Two electrons in an oblate quantum dot

Two electrons in a trap with frequencies 1, 1 and 3 have the relative Hamiltonian H = p² + ¼[x² + y² + 9z²] + λ/r on ℝ³, in oscillator units, with λ = 6. E₁ ≤ E₂ ≤ … are its singlet levels that are odd in z, with angular momentum 1 about that axis.

Bounds, including ρ, are rounded outwards (lower ones down, upper ones up). Gaps come from the printed numbers.

At λ = 0, the levels 3(i + ½) + (j + 1), with i odd and j = 1, 3, …, begin with 6.5 at (1, 1), 8.5 at (1, 3), 10.5 at (1, 5), 12.5 at (1, 7), 12.5 at (3, 1) and 14.5 at (1, 9). The tangent 6/r ≥ 9/2.71 − 3r²/2.71³ takes 0.60294 off each squared trap frequency, leaving modes 2.8978 and 0.6301. So E₁ ≥ 8.927 from 3.3210 + 1.5 × 2.8978 + 2 × 0.6301 and E₂ ≥ 10.188 from 3.3210 + 1.5 × 2.8978 + 4 × 0.6301.

Trial functions are rᵏ Y(l, m = 1) exp(−0.425r²), with θ the angle from the z axis and |l| ≤ k ≤ D. H sends rᵏ to [l(l + 1) − k(k + 1)]rᵏ⁻² + λrᵏ⁻¹ + (1.7k + 2.55)rᵏ + (−0.4725 + 2 cos²θ)rᵏ⁺², and between l = 2, 4 and 6, cos²θ has diagonal 3/7, 37/77, 27/55 and couplings √(8/147) and √(280/4719).

Levels rise with λ, and if Eₙ₊₁ ≥ ρ, a state with mean η < ρ and variance σ² proves Eₙ ≥ η − σ²/(ρ − η). So start from E₆ ≥ 14.5, and raise λ while the Ritz value of E₅ (D = 28) stays under that.
λ | Ritz values just below η | η − σ²/(ρ − η) | from here on
4.6 | 8.65, 10.42, 12.24, 14.10 | 14.4626 − (7.2×10⁻⁶)/(14.5 − 14.4626) | E₅ ≥ 14.462
5.5 | 9.02, 10.77, 12.57 | 14.4048 − 0.00020/(14.462 − 14.4048) | E₄ ≥ 14.401

At λ = 6, take ρ = 14.401. On the lowest three Ritz vectors, each negative eigenvalue μ of H − ρ against (H − ρ)² gives one of Lehmann's lower bounds ρ + 1/μ, from E₃ down. E₁'s gap is relative to its Coulomb shift 2.73.
D | functions | E₃ | E₂ | E₁ | σ² for E₁ | gap | time
4 | 4 | [9.85, 17.54] | [6.34, 13.36] | ≤ 9.730 | 2.4 | – | 7 ms
6 | 9 | [11.02, 15.47] | [9.10, 11.86] | ≤ 9.372 | 1.0 | – | 9 ms
8 | 16 | [11.24, 13.93] | [9.22, 11.29] | [1.43, 9.27] | 0.35 | 287% | 10 ms
12 | 36 | [11.89, 12.93] | [10.80, 10.99] | [9.2246, 9.2296] | 0.019 | 0.18% | 20 ms
16 | 64 | [12.63, 12.77] | [10.9584, 10.9641] | [9.22837, 9.22849] | 0.00054 | 0.0044% | 40 ms
24 | 144 | [12.75167, 12.75192] | [10.9631664, 10.9631699] | [9.228465182, 9.228465212] | 1.5×10⁻⁷ | 1.1×10⁻⁶% | 0.099 s
For E₁ alone, ρ = 10.188 would have served too. E₁'s trial state has weights 0.5831, 0.3130, 0.0844, 0.0164, 0.0026, 0.0004 in l = 2, 4, 6, 8, 10, 12, and under 0.0001 in each other l.